Moment hierarchy for the spin-1/2 XYZ model on the doubled CdSO₄ net, J = (1, 1, 1), η = 0.8, Δ = 0.2

Spins 1/2 with Pauli matrices X, Y, Z sit on the infinite doubled CdSO₄ net (two copies, or layers, joined site by site). Its 3D cell has four sites (A1 to A4), and A1(1,0,0) is A1 shifted by (1,0,0) cells. Each cell's ten bonds form three symmetry classes:
class 1, J₁ = 1: A1–A1(1,0,0), A2–A2(0,1,0), A3–A3(0,1,0), A4–A4(1,0,0) (in a layer, making chains)
class 2, J₂ = 1: A1–A2, A1–A2(0,0,1), A3–A4, A3–A4(0,0,−1) (in a layer, making chains)
class 3, J₃ = 1: A1–A4, A2–A3 (rungs, making dimers)
H = Σ J (XᵢXⱼ + η YᵢYⱼ + Δ ZᵢZⱼ) counts each bond once, with η = 0.8 and Δ = 0.2. Bound the ground-state energy per site, e.

Bounds and proved ranges are rounded outwards (lower ends down, upper ends up). Gaps and percentages come from the printed numbers.

Let x₁, x₂, x₃ be the means of ⟨XX⟩ over each class, y₁, y₂, y₃ those of ⟨YY⟩ over each class and z₁, z₂, z₃ those of ⟨ZZ⟩ over each class. Then e = x₁ + x₂ + 0.5 x₃ + 0.8 y₁ + 0.8 y₂ + 0.4 y₃ + 0.2 z₁ + 0.2 z₂ + 0.1 z₃. One bond splits into blocks with ZZ = −1 and 1, with levels −2, 1.6, 0, 0.4. Term by term, e ≥ −(5/2) × 2 = −5.0000.

Any state bounds e from above. These repeat a unit along the given cell vectors, perhaps with commuting or disjoint gates on top, so that interval arithmetic can evaluate them on the infinite lattice.
optimized unit | repeated by | e ≤
eight unentangled spins | (1,1,0) (1,−1,0) (0,0,1) | −2.5 + 10⁻⁶
eight spins with 20 commuting gates exp(−iθSᶻSᶻ), one a bond, in local axes | (1,1,0) (1,−1,0) (0,0,1) | −2.6505
one 16-site cluster | (2,0,0) (0,2,0) (0,0,1) | −2.5950
one 16-site cluster joined by four 4-site gates | (2,0,0) (1,1,1) (0,2,0) | −2.6411

The matrix ⟨P†Q⟩ over any list of operators is positive semidefinite in every state. A ground state averaged over symmetries keeps its energy, so entries can be equated under translations and 32 point operations, and many vanish or coincide by spin symmetries and time reversal. Optimizing over the remaining entries, or moments, is a semidefinite program, whose dual certificate is verified in interval arithmetic. The list is centred on A1, with 1 included, and reach is the sum of an operator's sites' distances from the centre, in bonds. For example, with A1, A1(1,0,0), A2, A4 as sites 0 to 3, the matrix's real part includes
P \ Q | X₀ | X₁ | X₂ | iZ₀Y₂ | iZ₀Y₃
X₀ | 1 | x₁ | x₂ | y₂ | y₃
X₁ | x₁ | 1 | ⟨X₁X₂⟩ | 0 | 0
X₂ | x₂ | ⟨X₁X₂⟩ | 1 | −z₂ | 0
iZ₀Y₂ | y₂ | 0 | −z₂ | 1 | ⟨Y₂Y₃⟩
iZ₀Y₃ | y₃ | 0 | 0 | ⟨Y₂Y₃⟩ | 1

rung | operators added (how many) | moments | e ≥ | relative gap to −2.6505 | seconds
1 | X, Y, Z to reach 1 (18); H's own bond strings to reach 1 (15) | 24 | −2.8608 | 7.9% | <0.1
2 | X, Y, Z to reach 2 (66) | 105 | −2.8607 | 7.9% | <0.1
3 | other Pauli strings on bonds to reach 1 (30) | 105 | −2.7485 | 3.7% | <0.1
4 | products of spins two steps apart to reach 2 (234) | 936 | −2.7038 | 2.0% | 0.7
5 | three-spin products to reach 2 (270) | 936 | −2.6857 | 1.3% | 0.7
6 | H's own bond strings to reach 3 (75); other Pauli strings on bonds to reach 3 (150); three-spin products to reach 3 (810) | 3120 | −2.6727 | 0.84% | 12
Three-spin products live on connected triples.

Starting from rung 5's −2.6857, each group of operators is either dropped or extended by one shell, and the extensions' gains were used to choose rung 6:
operators | e ≥ if dropped | next reach (how many) | moments | e ≥ if extended
X, Y, Z | −2.6857 | 3 (192) | 3042 | −2.6796
H's own bond strings | −2.6857 | 3 (75) | 1923 | −2.6828
other Pauli strings on bonds | −2.6857 | 3 (150) | 2199 | −2.6781
products of spins two steps apart | −2.7306 | not run | – | –
three-spin products | −2.7038 | 3 (810) | 3120 | −2.6728
Dropping products of spins two steps apart costs most, 0.0449 or 128% of that rung's gap. Of the extensions that were run, that of three-spin products gains most, 0.0129 or 37% of that rung's gap. Adding other Pauli strings on bonds gained 0.1122 at first, but none of that is lost by dropping them now.

Rung 6 raises the −5.0000 found by hand to −2.6727, with a separate certificate that isn't printed. So −2.6727 ≤ e ≤ −2.6505, which is 0.1505 to 0.1727 below the unentangled state's −2.5. Diagonalizing 16 sites with periods (1,1,0) (1,−1,1) (1,−1,−1) gives an uncertified −2.6799, which the lower bound rules out for the infinite lattice. Minimizing and maximizing a mean under rung 5 and e ≤ −2.6505 bounds it too.
symmetry-averaged mean | rung 6, uncertified | best trial state | proved range
x₁ | −0.905 | −0.944 | −0.971 to −0.732
x₂ | −0.905 | −0.944 | −0.971 to −0.731
x₃ | −0.907 | −0.944 | not run
y₁ | −0.171 | −0.116 | not run
y₂ | −0.171 | −0.116 | not run
y₃ | −0.177 | −0.116 | not run
z₁ | −0.129 | −0.116 | not run
z₂ | −0.129 | −0.116 | not run
z₃ | −0.132 | −0.116 | −0.296 to 0.000
XX on A1–A2(1,0,0) (2 steps) | 0.883 | not run | 0.679 to 0.963
XX on A1–A3 (2 steps) | 0.885 | not run | 0.674 to 0.964
XX on A1–A1(0,1,0) (3 steps) | −0.885 | not run | −0.997 to −0.551
XX on A1–A2(1,1,0) (3 steps) | −0.885 | not run | not run
XX on A1–A1(1,1,0) (4 steps) | 0.893 | not run | not run

At other values of Δ, rung 5 and a state with commuting gates, its repeating unit and angles chosen afresh for each row, give these bounds, beside some of the rung's uncertified means:
Δ | e ≥ | e ≤ | relative gap | z₁ | z₂ | z₃ | XX on A1–A2(1,0,0)
−0.4 | −2.5328 | −2.5248 | 0.32% | −0.06 | −0.06 | −0.06 | 0.97
−0.2 | −2.5702 | −2.5554 | 0.58% | −0.09 | −0.09 | −0.09 | 0.94
0 | −2.6209 | −2.5975 | 0.90% | −0.11 | −0.11 | −0.12 | 0.91
0.4 | −2.7661 | −2.7133 | 1.9% | −0.18 | −0.18 | −0.18 | 0.81
0.6 | −2.8657 | −2.7853 | 2.9% | −0.22 | −0.22 | −0.23 | 0.75
1 | −3.1769 | −2.9529 | 7.6% | −0.52 | −0.52 | −0.53 | 0.40